Two qubits, and one mode with rotating-wave coupling

With Pauli matrices X, Y, Z and an untruncated oscillator a, in units of a's quantum,
H = 0.5(Z₁ + Z₂) + a†a + [(0.6X₁ − 0.6iY₁ + 0.3X₂ − 0.3iY₂)a† + h.c.].
Bound the ground energy E from below, by sums of squares and by constraints on the ground state's moments.

Bounds are rounded outwards (lower ones down, upper ones up). Gaps and percentages come from the printed numbers.

H is real and commutes with Z₁Z₂(−1)^(a†a). A Ritz state with up to 2 quanta gives E ≤ −1.34164078, which is S ≈ 0.342 below the uncoupled level at −1.000. Dropping the square A†A with A = 0.6X₁ − 0.6iY₁ + 0.3X₂ − 0.3iY₂ + a leaves −0.9 − 0.22Z₁ + 0.32Z₂ − 0.36(X₁X₂ + Y₁Y₂), so E ≥ −1.8000, a gap of 1.3 S.

Any other squares A†A may be dropped too, if what remains acts on the qubits alone. Letting A combine a, a† and qubit operators of the same symmetry gives −1.5247, closing 60% of that gap. Further terms in A, the best pair first, with the runners-up in brackets:
Z₁a and Z₁a†: −1.34164079, 99.999998% closed (in their place, the pair with Z₁Z₂a would reach about −1.34713822 and that with Z₂a −1.41568312).

Pruned and rounded, such a certificate is H = R + Σ Qᵢⱼvᵢ†vⱼ, with Q positive semidefinite and given by its lower triangle:
v = (X₁, iY₁, iY₂, Z₁X₂, iZ₁Y₂, a, a†, Z₁a, Z₁a†),
Q = [0.314; −0.13, 0.292; −0.045, −0.035, 0.02; −0.074, 0, 0.008, 0.262; 0.034, −0.043, 0.012, −0.242, 0.245; 0.201, −0.158, −0.016, 0.041, −0.048, 0.18; 0.099, 0.088, −0.043, −0.041, −0.004, 0.023, 0.102; −0.255, 0.213, 0.001, 0.34, −0.332, −0.101, −0.024, 0.617; 0.099, 0.087, −0.043, −0.04, −0.005, 0.024, 0.101, −0.023, 0.101].
Expanding reproduces H's terms with oscillators, here up to adjoints:
X₁a: 0.201 + 0.099 + 0.213 + 0.087 = 0.6
iY₁a: 0.255 + 0.099 + 0.158 + 0.088 = 0.6
X₂a: 0.34 − 0.04 = 0.3
iY₂a: 0.016 − 0.043 + 0.332 − 0.005 = 0.3
a†a: 0.18 + 0.102 + 0.617 + 0.101 = 1
Z₁X₂a: 0.041 − 0.041 = 0
iZ₁Y₂a: −0.001 − 0.043 + 0.048 − 0.004 = 0
a²: 0.023 − 0.023 = 0
Z₁a²: 0.024 − 0.024 = 0
Z₁a†a: −2·0.101 + 2·0.101 = 0
What remains is R = −1.336 + 0.014Z₁ + 0.016Z₂ + 0.002Y₁Y₂ + 0.016Z₁Z₂, whose lowest eigenvalue gives E ≥ −1.355. This short version closes 97% of the first gap.

Allowing every A that is linear in the oscillator is the same as minimizing ⟨H⟩ over moments of degree 2 with all ⟨A†A⟩ ≥ 0, and gives −1.34164079. An eigenstate also has ⟨[H, O]⟩ = 0.
A ground state has ⟨O†[H, O]⟩ ≥ 0 as well, since O cannot lower its energy. One case limits the fourth moment:
O = a²: ⟨1.2X₁a†²a − 1.2iY₁a†²a + 0.6X₂a†²a − 0.6iY₂a†²a + 2a†²a²⟩ ≤ 0.

With O running over the products whose commutator fits the degree, and ⟨Oᵢ†[H, Oⱼ]⟩ a positive matrix, these constraints leave the bound at −1.34164079, a gap of 2.9e-8 S, both at degree 2 (27 moments, 30 ms) and at degree 4 (65 moments, 60 ms). The solver's residuals are bounded with the ground state's ‖aᵏψ‖ ≤ 1.8ᵏ, which follows from taking those powers for O. Maximizing ⟨H⟩ under all the constraints gives E ≤ −1.243 with no trial state.

With ⟨H⟩ held below the Ritz bound, the squares and commutators of degree 4, with the limits on fourth moments, enclose these moments of the equal mixture of ground states:
moment | optimum with squares of degree 2 (uncertified) | proved
⟨Z₁⟩ | −0.200 | [−0.2001, −0.1999]
⟨Z₂⟩ | −0.800 | [−0.8001, −0.7999]
⟨X₁a⟩ | −0.447 | [−0.4473, −0.4472]
⟨iY₁a⟩ | −0.447 | [−0.4473, −0.4472]
⟨X₂a⟩ | −0.224 | [−0.2237, −0.2236]
⟨iY₂a⟩ | −0.224 | [−0.2237, −0.2236]
⟨a²⟩ | within 1e-4 of 0 | [−0.0001, 0.0001]
⟨a†a⟩ | 0.500 | [0.4999, 0.5001]